Masses 1, 4 and 5 with charges 1, 2 and 3 in a 3D trap, at coupling 0.2

In the 3D continuum (ħ = 1), with no exchange symmetry imposed,
H = p₁²/2 + p₂²/8 + p₃²/10 + r₁²/2 + r₂² + 3r₃²/2 + 0.4/r₁₂ + 0.6/r₁₃ + 1.2/r₂₃.
Bound the lowest energy E.

Final and intermediate bounds are rounded outwards (lower ones down, upper ones up), with their coefficients rounded in the safe direction. Gaps come from the printed bounds.

1. No repulsion. Dropping the positive repulsion leaves independent oscillators, so E ≥ (3/2)(1 + √2/2 + √15/5) ≥ 3.722.

2. Tangents. By convexity in r², g/r ≥ 3g/(2d) − gr²/(2d³):
d = 1.6: 0.4/r₁₂ ≥ 0.375 − 0.098r₁₂²/2
d = 1.5: 0.6/r₁₃ ≥ 0.6 − 0.178r₁₃²/2
d = 1.2: 1.2/r₂₃ ≥ 1.5 − 0.695r₂₃²/2
The potential is then at least 2.475 + Σ Kᵢⱼrᵢ·rⱼ/2, with K = [0.724, 0.098, 0.178; 0.098, 1.207, 0.695; 0.178, 0.695, 2.127].

3. A sum of squares. For symmetric B and the mass matrix M, Σ ‖(∇ⱼ + (Br)ⱼ)ψ‖²/(2mⱼ) ≥ 0 says that the kinetic energy plus r·BM⁻¹Br/2 is at least (3/2)Σ Bᵢᵢ/mᵢ. B = [0.84, 0.06, 0.11; 0.06, 2.12, 0.59; 0.11, 0.59, 3.17] leaves
K − BM⁻¹B = [0.01508, 0.00282, 0.00701; 0.00282, 0.01018, 0.00164; 0.00701, 0.00164, 0.018095],
which is diagonally dominant, hence nonnegative. Dropping it, E ≥ 2.475 + (3/2)(0.84 + 2.12/4 + 3.17/5) = 5.481.

4. A Gaussian trial state. In exp(−r·Cr/20), ⟨pᵢ²⟩ = 0.15Cᵢᵢ, and each Cartesian component has the covariance 5C⁻¹. A component of rᵢⱼ has the variance σ² = 5(C⁻¹ᵢᵢ + C⁻¹ⱼⱼ − 2C⁻¹ᵢⱼ), and ⟨1/rᵢⱼ⟩ = √(2/π)/σ. Take C = [8, 1, 1; 1, 20, 7; 1, 7, 31], whose leading minors are 8, 159, 4531, with C⁻¹ = [571, −24, −13; −24, 247, −55; −13, −55, 159]/4531.
Kinetic energy: 0.075(8 + 20/4 + 31/5) = 1.44
Trap: (15/2)(571 + 2·247 + 3·159)/4531 ≤ 2.5525
Repulsion: √(1812.4/π)·(0.4/√866 + 0.6/√756 + 1.2/√516) ≤ 2.1195
So E ≤ 1.44 + 2.5525 + 2.1195 = 6.112.

Result: 5.481 ≤ E ≤ 6.112. The gap is 26.4% of the trial energy's rise above step 1, 2.39.

Second case. With no exchange symmetry imposed,
H = p₁²/2 + p₂²/8 + p₃²/10 + r₁²/2 + r₂² + 3r₃²/2 + 1/r₁₂ + 1.5/r₁₃ + 3/r₂₃.

1. No repulsion. As in the last case.

2. Tangents. By convexity in r², g/r ≥ 3g/(2d) − gr²/(2d³):
d = 1.8: 1/r₁₂ ≥ 0.8333 − 0.172r₁₂²/2
d = 1.7: 1.5/r₁₃ ≥ 1.3235 − 0.306r₁₃²/2
d = 1.5: 3/r₂₃ ≥ 3 − 0.889r₂₃²/2
The potential is then at least 5.1568 + Σ Kᵢⱼrᵢ·rⱼ/2, with K = [0.522, 0.172, 0.306; 0.172, 0.939, 0.889; 0.306, 0.889, 1.805].

3. A sum of squares. B = [0.7, 0.12, 0.22; 0.12, 1.75, 0.87; 0.22, 0.87, 2.79] leaves
K − BM⁻¹B = [0.01872, −0.00278, 0.00314; −0.00278, 0.007595, −0.003485; 0.00314, −0.003485, 0.010555],
which is diagonally dominant, hence nonnegative. Dropping it, E ≥ 5.1568 + (3/2)(0.7 + 1.75/4 + 2.79/5) ≥ 7.700.

4. A Gaussian trial state. Take C = [7, 1, 2; 1, 16, 10; 2, 10, 27], whose leading minors are 7, 111, 2273, with C⁻¹ = [332, −7, −22; −7, 185, −68; −22, −68, 111]/2273.
Kinetic energy: 0.075(7 + 16/4 + 27/5) = 1.23
Trap: (15/2)(332 + 2·185 + 3·111)/2273 ≤ 3.4151
Repulsion: √(909.2/π)·(1/√531 + 1.5/√487 + 3/√432) ≤ 4.3501
So E ≤ 1.23 + 3.4151 + 4.3501 ≤ 8.996.

Result: 7.700 ≤ E ≤ 8.996. The gap is 24.6% of the trial energy's rise above step 1, 5.274.

Third case. With no exchange symmetry imposed,
H = p₁²/2 + p₂²/8 + p₃²/10 + r₁²/2 + r₂² + 3r₃²/2 + 2/r₁₂ + 3/r₁₃ + 6/r₂₃.

1. No repulsion. Dropping the positive repulsion leaves independent oscillators, so E ≥ (3/2)(1 + √2/2 + √15/5) ≥ 3.72.

2. Tangents. By convexity in r², g/r ≥ 3g/(2d) − gr²/(2d³):
d = 2: 2/r₁₂ ≥ 1.5 − 0.25r₁₂²/2
d = 2: 3/r₁₃ ≥ 2.25 − 0.375r₁₃²/2
d = 1.84: 6/r₂₃ ≥ 4.891 − 0.964r₂₃²/2
The potential is then at least 8.641 + Σ Kᵢⱼrᵢ·rⱼ/2, with K = [0.375, 0.25, 0.375; 0.25, 0.786, 0.964; 0.375, 0.964, 1.661].

3. A sum of squares. B = [0.58, 0.2, 0.3; 0.2, 1.44, 1.04; 0.3, 1.04, 2.54] leaves
K − BM⁻¹B = [0.0106, −0.0004, −0.0034; −0.0004, 0.01128, 0.00128; −0.0034, 0.00128, 0.01028],
which is diagonally dominant, hence nonnegative. Dropping it, E ≥ 8.641 + (3/2)(0.58 + 1.44/4 + 2.54/5) ≥ 10.81.

4. A Gaussian trial state. Take C = [6, 2, 3; 2, 14, 11; 3, 11, 24], whose leading minors are 6, 80, 1200, with C⁻¹ = [215, −15, −20; −15, 135, −60; −20, −60, 80]/1200.
Kinetic energy: 0.075(6 + 14/4 + 24/5) ≤ 1.073
Trap: (15/2)(215 + 2·135 + 3·80)/1200 ≤ 4.532
Repulsion: √(480/π)·(2/√380 + 3/√335 + 6/√335) ≤ 7.347
So E ≤ 1.073 + 4.532 + 7.347 ≤ 12.96.

Result: 10.81 ≤ E ≤ 12.96. The gap is 23.3% of the trial energy's rise above step 1, 9.24.